Is the CCSD density matrix that of any state? S-nitrosomethanethiol (CH₃SNO) with N–S at 2.6 Å, (8e, 8o)

The model geometry is Cs, with these bond lengths in Å: C–S 1.79; N–S 1.82; N–O 1.17; C–H1, C–H3 1.09; C–H2 1.10. Angles: N–S–C 102°, O–N–S 117°, H2–C–S 107°, H1–C–S 111°. Dihedrals: H1–C–S–N −119°, O–N–S–C 0°, N–S–C–H2 0°. From there N–S is set to 2.6 Å, the pieces moving rigidly. H is the Coulomb Hamiltonian of 8 electrons in the 8 natural orbitals of a ¹A′ CASSCF/6-31G solution, with 16 inner orbitals (14 a′, 2 a″) kept full. This finite model is defined by its integrals in double precision, and its lower bounds say nothing about the continuum.

Orbitals (Cs labels; main atomic weights):
1 (a′): σ(C–H1, C–H3); H1/H3 1s 42%, C 2p 33%
2 (a″): σ(C–H1, C–H3); C 2p 56%, H1/H3 1s 42%
3 (a″): π(N–O); O 2p 59%, N 2p 40%
4 (a′): σ(N–S); S 3p 50%, N 2p 40%
5 (a′): σ*(N–S); S 3p 46%, N 2p 42%
6 (a″): π*(N–O); N 2p 59%, O 2p 40%
7 (a″): σ*(C–H1, C–H3); H1/H3 1s 57%, C 2p 40%
8 (a′): σ*(C–H1, C–H3); H1/H3 1s 53%, C 2s 25%

The determinant Φ with occupations |22220000⟩ lies at −566.1369 hartree. E is H's lowest singlet eigenvalue, in millihartree (mEh) from there, and −E will be called the correlation energy. Which positivity conditions do the CCSD moments break, and does that take the CCSD energy below E?

Energy bounds are rounded outwards (lower ones down, upper ones up), and the Hartree–Fock, MP2, CCSD and CCSD(T) energies towards E. The bounds' gaps, and the percentages that follow, come from the printed numbers.

⟨H⟩ is linear in the one- and two-electron density matrices (the moments), so its minimum under conditions that every state obeys is a lower bound, here certified in interval arithmetic. The minimizing moments are called the optimum. With annihilators a, occupations n = a†a and their total N, ⟨B†B⟩ ≥ 0 for any linear combination B of monomials aa (D), a†a† (Q) or a†a (G). For aaa (T1) or a†aa (T2), the three-electron terms cancel in ⟨B†B + BB†⟩ ≥ 0. The moments are spin-invariant, and obey the sum rules ⟨X(N − 8)⟩ = ⟨XS_z⟩ = 0 for X = 1 or a†a.

Full CI (900 ¹A′ functions) gives a state Ψ with the leading weights |22220000⟩ 0.721, |22202000⟩ 0.204, |22020200⟩ 0.042, |22002200⟩ 0.012, |11220011⟩ 0.0055, |20220020⟩ 0.0038. Ψ proves E ≤ −177.941 and is numerically exact, so a lower bound's gap to that is its own slack. MP2, CCSD (iterated from the CISD amplitudes) and CCSD(T) are floating-point values for the same H, on the restricted Hartree–Fock solution that Φ relaxes to. Its HOMO–LUMO gap is 0.32 hartree. In mEh from Φ, it lies at −0.978, MP2 at −100.292, CCSD at −178.042 and CCSD(T) at −178.217.

The CCSD moments are symmetrized matrix elements between its left (Λ) and right states. They obey the sum rules and give its energy, but since the two states differ, squares need not be positive. Like the optima, they are uncertified. In this selection, n with no arrow counts both spins, and S is an orbital's spin.
rounded mean of | Ψ | CCSD | DQG+T1+T2 | DQG
n₁ | 1.984 | 1.984 | 1.984 | 1.982
n₂ | 1.979 | 1.979 | 1.979 | 1.978
n₃ | 1.888 | 1.887 | 1.888 | 1.884
n₄ | 1.557 | 1.555 | 1.558 | 1.561
n₅ | 0.443 | 0.445 | 0.442 | 0.438
n₆ | 0.112 | 0.113 | 0.112 | 0.117
n₇ | 0.019 | 0.019 | 0.019 | 0.021
n₈ | 0.018 | 0.018 | 0.018 | 0.019
a†₅↑a†₅↓a₄↓a₄↑ | −0.413 | −0.414 | −0.413 | −0.412
a†₆↑a†₆↓a₃↓a₃↑ | −0.227 | −0.228 | −0.227 | −0.229
a†₇↑a†₇↓a₂↓a₂↑ | −0.071 | −0.071 | −0.072 | −0.076
S₇·S₈ | −0.005 | −0.005 | −0.005 | −0.005
S₁·S₂ | −0.005 | −0.005 | −0.005 | −0.005

An eigenvalue is the least value of a condition's mean square over B with coefficients of norm 1. For the CCSD moments:
condition | eigenvalue | its operator B
D | −0.00062 | 0.71 a₆↓a₅↑ − 0.71 a₆↑a₅↓ + …
Q | −0.00063 | 0.71 a†₃↑a†₄↓ − 0.71 a†₃↓a†₄↑ + …
G | −0.0019 | 0.52 a†₃↑a₆↑ − 0.52 a†₃↓a₆↓ + 0.42 a†₄↑a₅↑ − 0.42 a†₄↓a₅↓ − 0.21 a†₅↑a₄↑ + …
T1 | −0.00016 | 0.70 a₆↑a₅↓a₃↑ − 0.59 a₆↑a₅↑a₃↓ + 0.25 a₆↑a₄↑a₃↓ − 0.24 a₆↓a₄↑a₃↑ + 0.14 a₅↓a₅↑a₄↑ + …
T2 | −0.0071 | 0.54 a†₄↓a₅↓a₅↑ − 0.48 n₅↑a₄↑ − 0.48 n₅↓a₄↑ + 0.35 n₄↓a₄↑ − 0.15 n₆↓a₄↑ + …

CCSD violates D, for example on orbitals 3 [π(N–O)], 4 [σ(N–S)], 5 [σ*(N–S)] and 6 [π*(N–O)]. Take B₁ = a₄↓a₃↑, B₂ = a₄↑a₃↓ and B₃ = a₆↓a₅↑.
rounded mean of | Ψ | CCSD
B₁†B₁ = n₃↑n₄↓ | 0.73594 | 0.72241
B₂†B₂ = n₃↓n₄↑ | 0.73594 | 0.72241
B₃†B₃ = n₅↑n₆↓ | 0.01309 | 0.00159
B₁†B₂ = a†₃↑a†₄↓a₄↑a₃↓ | −0.00114 | −0.00153
B₁†B₃ = a†₃↑a†₄↓a₆↓a₅↑ | 0.02604 | 0.03135
B₂†B₃ = a†₃↓a†₄↑a₆↓a₅↑ | −0.02035 | −0.02065
For B = B₁ − B₂ − 24B₃, the last column gives ⟨B†B⟩ = 0.72241 + 0.72241 + 576×0.00159 + 2×0.00153 − 48×0.03135 − 48×0.02065 = −0.13228, against 6.78728 in Ψ.

CCSD violates Q, for example on orbitals 3 [π(N–O)], 4 [σ(N–S)], 5 [σ*(N–S)] and 6 [π*(N–O)]. Take B₁ = a†₅↑a†₆↓, B₂ = a†₅↓a†₆↑ and B₃ = a†₃↑a†₄↓.
rounded mean of | Ψ | CCSD
B₁†B₁ = (1−n₅↑)(1−n₆↓) = 1 − n₅↑ − n₆↓ + n₅↑n₆↓ | 0.7360 | 0.7224
B₂†B₂ = (1−n₅↓)(1−n₆↑) = 1 − n₅↓ − n₆↑ + n₅↓n₆↑ | 0.7360 | 0.7224
B₃†B₃ = (1−n₃↑)(1−n₄↓) = 1 − n₃↑ − n₄↓ + n₃↑n₄↓ | 0.0131 | 0.0016
B₁†B₂ = a₆↓a₅↑a†₅↓a†₆↑ = a†₅↓a†₆↑a₆↓a₅↑ | −0.0011 | −0.0015
B₁†B₃ = a₆↓a₅↑a†₃↑a†₄↓ = a†₃↑a†₄↓a₆↓a₅↑ | 0.0260 | 0.0314
B₂†B₃ = a₆↑a₅↓a†₃↑a†₄↓ = a†₃↑a†₄↓a₆↑a₅↓ | −0.0204 | −0.0207
For B = B₁ − B₂ − 24B₃, the last column gives ⟨B†B⟩ = 0.7224 + 0.7224 + 576×0.0016 + 2×0.0015 − 48×0.0314 − 48×0.0207 = −0.1314, against 6.7926 in Ψ.

CCSD violates G, for example on orbitals 3 [π(N–O)], 4 [σ(N–S)], 5 [σ*(N–S)] and 6 [π*(N–O)]. Take B₁ = a†₆↓a₄↓ and B₂ = a†₃↑a₅↑.
rounded mean of | Ψ | CCSD
B₁†B₁ = n₄↓(1−n₆↓) = n₄↓ − n₄↓n₆↓ | 0.73553 | 0.72200
B₂†B₂ = (1−n₃↑)n₅↑ = n₅↑ − n₃↑n₅↑ | 0.01269 | 0.00118
B₁†B₂ = a†₄↓a₆↓a†₃↑a₅↑ = a†₃↑a†₄↓a₆↓a₅↑ | 0.02604 | 0.03135
In the last column the cross term's size exceeds the Cauchy–Schwarz limit √(0.72200×0.00118) = 0.02919. For B = B₁ − 19B₂, ⟨B†B⟩ = 0.72200 + 361×0.00118 − 38×0.03135 = −0.04332, against 4.32710 in Ψ.

CCSD violates T1, for example on orbitals 3 [π(N–O)], 4 [σ(N–S)], 5 [σ*(N–S)] and 6 [π*(N–O)]. Take B₁ = a₆↓a₆↑a₅↑, B₂ = a₅↑a₃↓a₃↑ and B₃ = a₆↑a₄↓a₃↑ (braces are anticommutators).
rounded mean of | Ψ | CCSD
{B₁†, B₁} = n₅↑n₆↑n₆↓ + (1−n₅↑)(1−n₆↑)(1−n₆↓) = 1 − n₅↑ − n₆↑ − n₆↓ + n₅↑n₆↑ + n₅↑n₆↓ + n₆↑n₆↓ | 0.74669 | 0.72076
{B₂†, B₂} = n₃↑n₃↓n₅↑ + (1−n₃↑)(1−n₃↓)(1−n₅↑) | 0.25082 | 0.27577
{B₃†, B₃} = n₃↑n₄↓n₆↑ + (1−n₃↑)(1−n₄↓)(1−n₆↑) | 0.00145 | 0.00223
{B₁†, B₂} = [n₅↑ + (1−n₅↑)]a†₆↑a†₆↓a₃↓a₃↑ = a†₆↑a†₆↓a₃↓a₃↑ | −0.22688 | −0.22790
{B₁†, B₃} = −[n₆↑ + (1−n₆↑)]a†₅↑a†₆↓a₄↓a₃↑ = −a†₅↑a†₆↓a₄↓a₃↑ | −0.02604 | −0.03135
{B₂†, B₃} = [n₃↑ + (1−n₃↑)]a†₃↓a†₅↑a₆↑a₄↓ = a†₃↓a†₅↑a₆↑a₄↓ | 0.01786 | 0.02382
For B = B₁ − 3B₂ + 40B₃, the last column gives ⟨B†B + BB†⟩ = 0.72076 + 9×0.27577 + 1600×0.00223 + 6×0.22790 − 80×0.03135 − 240×0.02382 = −0.08671, against 0.31575 in Ψ.

CCSD violates T2, for example on orbitals 3 [π(N–O)], 4 [σ(N–S)] and 5 [σ*(N–S)]. Take B₁ = a†₅↓a₄↓a₄↑, B₂ = n₃↑a₅↑ and B₃ = n₅↓a₅↑, with {B₁†, B₂} = 0.
rounded mean of | Ψ | CCSD
{B₁†, B₁} = n₄↑n₄↓(1−n₅↓) + (1−n₄↑)(1−n₄↓)n₅↓ = n₅↓ + n₄↑n₄↓ − n₄↑n₅↓ − n₄↓n₅↓ | 0.9973 | 0.9963
{B₂†, B₂} = n₃↑n₅↑ + n₃↑(1−n₅↑) | 0.9442 | 0.9433
{B₃†, B₃} = n₅↑n₅↓ + (1−n₅↑)n₅↓ | 0.2213 | 0.2224
{B₁†, B₃} = a†₄↑a†₄↓a₅↓a†₅↓a₅↓a₅↑ = a†₄↑a†₄↓a₅↓a₅↑ | −0.4134 | −0.4139
{B₂†, B₃} = n₃↑n₅↑n₅↓ + n₃↑(1−n₅↑)n₅↓ = n₃↑n₅↓ | 0.2089 | 0.2219
For B = 5B₁ − 3B₂ + 12B₃, the last column gives ⟨B†B + BB†⟩ = 25×0.9963 + 9×0.9433 + 144×0.2224 − 120×0.4139 − 72×0.2219 = −0.2220, against 0.6487 in Ψ.

The lower bounds L are:
conditions | L | gap over −E | seconds
DQ | −1399.997 | 687% | 0.5
DQG | −181.685 | 2.1% | 0.8
DQG+T1 | −178.674 | 0.41% | 1.4
DQG+T1+T2 | −178.010 | 0.039% | 11
Each comes with an identity ⟨H⟩ − L = a sum of squares, which holds for any moments that obey the sum rules. Split by condition, the certificates found give, in mEh:
certificate | moments | D | Q | G | T1 | T2 | rounding | ⟨H⟩ − L
DQ | Ψ | 561.214 | 660.841 | – | – | – | 0.001 | 1222.056
DQ | CCSD | 560.819 | 661.135 | – | – | – | 0.001 | 1221.955
DQG | Ψ | 0.761 | 0.343 | 2.639 | – | – | 0.001 | 3.744
DQG | CCSD | 0.585 | 0.344 | 2.713 | – | – | 0.001 | 3.643
DQG+T1 | Ψ | 0.028 | 0.259 | 0.229 | 0.216 | – | 0.001 | 0.733
DQG+T1 | CCSD | 0.038 | −0.087 | 0.369 | 0.310 | – | 0.002 | 0.632
DQG+T1+T2 | Ψ | 0.000 | 0.001 | 0.032 | 0.002 | 0.033 | 0.001 | 0.069
DQG+T1+T2 | CCSD | 0.003 | −0.052 | 0.132 | 0.003 | −0.118 | 0.000 | −0.032

Only DQG+T1+T2 shows that CCSD is below E, and puts it at least 0.032 mEh below (about 0.018% of −E). The most negative term of the DQG+T1+T2 certificate is from T2. Only DQG+T1+T2 shows that CCSD(T) is below E, and puts it at least 0.207 mEh below (about 0.12% of −E). MP2 is at least 77.649 mEh above E (about 44% of −E).